A particle in a polyiamond of 22 triangles

·· ·· ·· ▲A ▼B ▲C ·· ··
·· ·· ▲D ▼E ▲F ▼G ▲H ▼I
·· ▲J ▼K ▲L ▼M ▲N ▼O ··
▲P ▼Q ▲R ▼S ▲T ▼U ▲V ··

These equilateral triangles of side 1 are joined along their common edges. Bound the lowest eigenvalue λ₁ of the continuum −∇² with hard walls. How much must be known about the higher levels?

Bounds are rounded outwards (lower ones down, upper ones up), and the tabulated levels μ are rounded down and Ritz values up. Gaps come from the printed bounds.

The area is 11√3/2, so Faber–Krahn gives λ₁ ≥ 1.907. Along the three lattice directions, chord lengths ℓ are at most (4, 4, 3) in E, F, M, S and U; (4, 3, 3) in D, G, K, L, N and T; (3, 3, 3) in H and O. Each chord costs at least π²/ℓ², |∇ψ|² is 2/3 of the three squared derivatives' sum, and no triangle, listed or not, has a smaller Σ1/ℓ² than the first, so λ₁ ≥ (2π²/3)(1/16 + 1/16 + 1/9) ≥ 1.553.

Crouzeix–Raviart functions are linear on each triangle and match only at edge midpoints. Their lowest level μ obeys μu = 16u − 4s, where s sums u over the other edges of an edge's two triangles. By Collatz–Wielandt, the largest s/u for any positive u on the 26 inner edges bounds μ from below:

edge | u | s | s/u ≤
AB | 16 | 38 + 17 = 55 | 3.438
AE | 38 | 16 + 44 + 71 = 131 | 3.448
BC | 17 | 16 + 41 = 57 | 3.353
CG | 41 | 17 + 73 + 51 = 141 | 3.440
DE | 44 | 38 + 44 + 71 = 153 | 3.478
DK | 44 | 44 + 39 + 70 = 153 | 3.478
EF | 71 | 38 + 44 + 73 + 91 = 246 | 3.465
FG | 73 | 41 + 71 + 91 + 51 = 254 | 3.480
FM | 91 | 71 + 73 + 90 + 83 = 317 | 3.484
GH | 51 | 41 + 73 + 26 + 37 = 177 | 3.471
HI | 26 | 51 + 37 = 88 | 3.385
HO | 37 | 51 + 26 + 51 = 128 | 3.460
JK | 39 | 44 + 21 + 70 = 135 | 3.462
JQ | 21 | 39 + 13 + 21 = 73 | 3.477
KL | 70 | 44 + 39 + 90 + 69 = 242 | 3.458
LM | 90 | 91 + 70 + 69 + 83 = 313 | 3.478
LS | 69 | 70 + 90 + 38 + 42 = 240 | 3.479
MN | 83 | 91 + 90 + 51 + 57 = 289 | 3.482
NO | 51 | 37 + 83 + 57 = 177 | 3.471
NU | 57 | 83 + 51 + 37 + 27 = 198 | 3.474
PQ | 13 | 21 + 21 = 42 | 3.231
QR | 21 | 21 + 13 + 38 = 72 | 3.429
RS | 38 | 69 + 21 + 42 = 132 | 3.474
ST | 42 | 69 + 38 + 37 = 144 | 3.429
TU | 37 | 57 + 42 + 27 = 126 | 3.406
UV | 27 | 57 + 37 = 94 | 3.482

So μ ≥ 16 − 4×317/91 = 188/91, from FM. Liu's bound 1/λ₁ ≤ 1/μ + (0.1893h)² allows for what such functions miss on triangles of side h. With h = 1 it gives λ₁ ≥ 1.923. From above, take a continuous piecewise linear ψ with these values on the lattice with h = 1/2, where dots lie on the wall:

                 ·   ·   ·
               ·   5   5   ·
             ·   8  11   8   ·   ·   ·
           ·  10  16  16  10   3   ·
         ·  10  18  20  16   8   ·
       ·   8  16  20  18  10   ·
     ·   5  11  16  16  11   ·
   ·   2   5   8   9   8   4   ·
 ·   ·   ·   ·   ·   ·   ·   ·   ·

With Σψ² = 4341 and Σψψ′ = 11184 over neighbouring pairs, λ₁ ≤ 32(13023 − 11184)/(13023 + 11184) ≤ 2.432. On finer meshes, the same two methods give:

h | edges | μ | lower | upper | gap/upper | time
1/2 | 118 | 2.2538 | 2.209 | 2.425 | 8.9% | 7 ms
1/4 | 500 | 2.29275 | 2.281 | 2.342 | 2.6% | 20 ms
1/8 | 2056 | 2.304 | 2.301 | 2.320 | 0.82% | 50 ms
1/16 | 8336 | 2.30848 | 2.3077 | 2.3130 | 0.23% | 0.5 s (also bounding λ₂ to λ₅)

The finest mesh also proves λ₂ ≥ ρ = 4.89. For a normalized trial state u of energy Λ < ρ and a field σ with div σ = −Λu, let η² = ∫|σ − ∇u|². Lehmann–Goerisch gives 1/λ₁ ≤ 1/Λ + ρη²/(Λ²(ρ − Λ)).

degree | triangles | η² | lower | upper Λ | gap/upper | time
2 | 88 | 0.0062 | 2.303 | 2.3151 | 0.52% | 20 ms
4 | 88 | 0.00101 | 2.3090 | 2.3110 | 0.087% | 20 ms
2 | 128, graded | 0.00146 | 2.3089 | 2.3117 | 0.12% | 20 ms
4 | 168, graded | 5.5×10⁻⁶ | 2.310267 | 2.310278 | 0.00048% | 40 ms

Keep degree 4 without grading, whose lowest Ritz values are 2.3110, 4.907, 6.418 and 8.679. With n states, ρ must bound level n + 1 and exceed the n-th of these.

n | source of ρ | ρ | λ₁ ≥ | gap/2.3110
1 | two equal discs (Krahn–Szegő) | 3.81 | 2.3083 | 0.12%
1 | h = 1/2 | 4.54 | 2.3088 | 0.095%
1 | h = 1/4 | 4.80 | 2.3089 | 0.091%
1 | h = 1/16 | 4.89 | 2.3090 | 0.087%
2 | h = 1/16 | 6.40 | 2.3093 | 0.074%
4 | h = 1/16 | 9.51 | 2.3095 | 0.065%